Critical couplings of the well r e^(−r) in four dimensions, from Birman–Schwinger traces

In the continuum in four dimensions, H = −∇² − g v(r) (ħ = 1, mass ½), with v(r) = r e^(−r). Bound states with ℓ = 0 appear at couplings g₁ < g₂ < …. Bound the first two from the sums Tₙ = Σⱼ gⱼ⁻ⁿ, then repeat for ℓ = 1 and for ℓ = 2.

Bounds are rounded outwards (lower ones down, upper ones up). Percentages come from the printed numbers.

At zero energy the radial function is f, with f″ + 3f′/r = −g v f and f(0) = 1. It decays when the Jost function D(g) = f(∞) vanishes. Expanding f = Σ(−g)ⁿfₙ gives f₀ = 1 and fₙ₊₁(r) = ∫₀^r s v(s) [1 − (s/r)²] fₙ(s) ds/2, and these nested integrals were enclosed with piecewise Taylor polynomials in 0.3 s. With D = Σ(−g)ⁿdₙ:

d₁ = ∫ r v dr/2 = 1
d₂ ≈ 0.3125000, d₃ ≈ 0.04706790, d₄ ≈ 0.004153405, d₅ ≈ 0.0002402782, d₆ ≈ 9.805905×10⁻⁶

Decimals are shown rounded, and later steps use unrounded values. D is the determinant Π(1 − g/gⱼ) of a positive kernel, so T₁ = d₁, T₂ = d₁T₁ − 2d₂, and so on by Newton's identities:

T₂ ≈ 1.000000 − 0.6250000 ≈ 0.3750000
T₃ ≈ 0.3750000 − 0.3125000 + 0.1412037 ≈ 0.2037037
T₄ ≈ 0.2037037 − 0.1171875 + 0.04706790 − 0.01661362 ≈ 0.1169705
T₅ ≈ 0.06801153, T₆ ≈ 0.03967007

Positivity means Tₙ^(−1/n) < g₁ < Tₙ₋₁/Tₙ. By Bonferroni's inequalities, the first zero of D cut off at order n is a lower bound for odd n and an upper one for even n. A validated node count gives 1.7124601 < g₁ < 1.7124602, and brackets give each printed bound's relative error, from the middle of that interval.

n | Tₙ^(−1/n) | Tₙ₋₁/Tₙ | zero at order n
1 | 1.00 (42%) | none | 1.00 (42%)
2 | 1.632 (4.7%) | 2.67 (56%) | none
3 | 1.699 (0.79%) | 1.85 (8.0%) | 1.620 (5.4%)
4 | 1.7099 (0.15%) | 1.742 (1.7%) | 1.726 (0.79%)
5 | 1.71192 (0.032%) | 1.7199 (0.43%) | 1.71159 (0.051%)
6 | 1.71233 (0.0076%) | 1.7145 (0.12%) | 1.712506 (0.0027%)

Four traces also define a 2×2 Ritz problem, (T₁ − gT₂)(T₃ − gT₄) = (T₂ − gT₃)², or g² − 17.13219g + 26.62972 = 0. Its roots G₁ ≈ 1.72882 and G₂ ≈ 15.403 give g₁ ≤ 1.729, 1.8 times closer than T₃/T₄, and g₂ ≤ 15.41. Taking G₂⁻⁴ ≈ 0.0000178 out of T₄ raises that trace's bound from 1.709940 to g₁ ≥ 1.710005, which removes 2.6% of its error. Taking G₁⁻² ≈ 0.33458 out of T₂ gives g₂ ≥ 4.97, which is 20% below the node count's g₂ ≈ 6.2474.

For ℓ = 1, the kernel is [1 − (s/r)⁴]/4:
d₁ = ∫ r v dr/4 = 1/2 = 0.5
d₂ ≈ 0.09787313, d₃ ≈ 0.01042578, d₄ ≈ 0.0007011022
T₂ ≈ 0.25000000 − 0.19574625 ≈ 0.05425375
T₃ ≈ 0.027126875 − 0.048936563 + 0.031277347 ≈ 0.009467659
T₄ ≈ 0.0047338294 − 0.0053099840 + 0.0052128911 − 0.0028044087 ≈ 0.001832328
Then g² − 41.18112g + 183.1741 = 0, so 4.833 ≤ g₁ ≤ 5.08 and, from T₃, 8.2 ≤ g₂ ≤ 36.2.

For ℓ = 2, the kernel is [1 − (s/r)⁶]/6:
d₁ = ∫ r v dr/6 = 1/3 ≈ 0.3333333
d₂ ≈ 0.04719593, d₃ ≈ 0.003853516, d₄ ≈ 0.0002072525
T₂ ≈ 0.11111111 − 0.09439185 ≈ 0.01671926
T₃ ≈ 0.005573086 − 0.015731976 + 0.011560549 ≈ 0.001401659
T₄ ≈ 0.0004672196 − 0.0007890809 + 0.0012845054 − 0.0008290098 ≈ 0.0001336343
Then g² − 78.29599g + 696.1162 = 0, so 9.30 ≤ g₁ ≤ 10.23 and, from T₃, 12.8 ≤ g₂ ≤ 68.1.

In these two cases node counts give g₁ ≈ 4.8804 and 9.5240, and g₂ ≈ 11.228 and 17.688, so g₂/g₁ goes from 3.65 to 2.30 and 1.86. Bargmann's 1/T₁ now falls short of g₁ by 59% and 69%, and T₂^(−1/2) by 12% and 19%. These intervals don't order the second ℓ = 0 level and the first ℓ = 2 level, which the node count puts at g ≈ 6.2474 and 9.5240.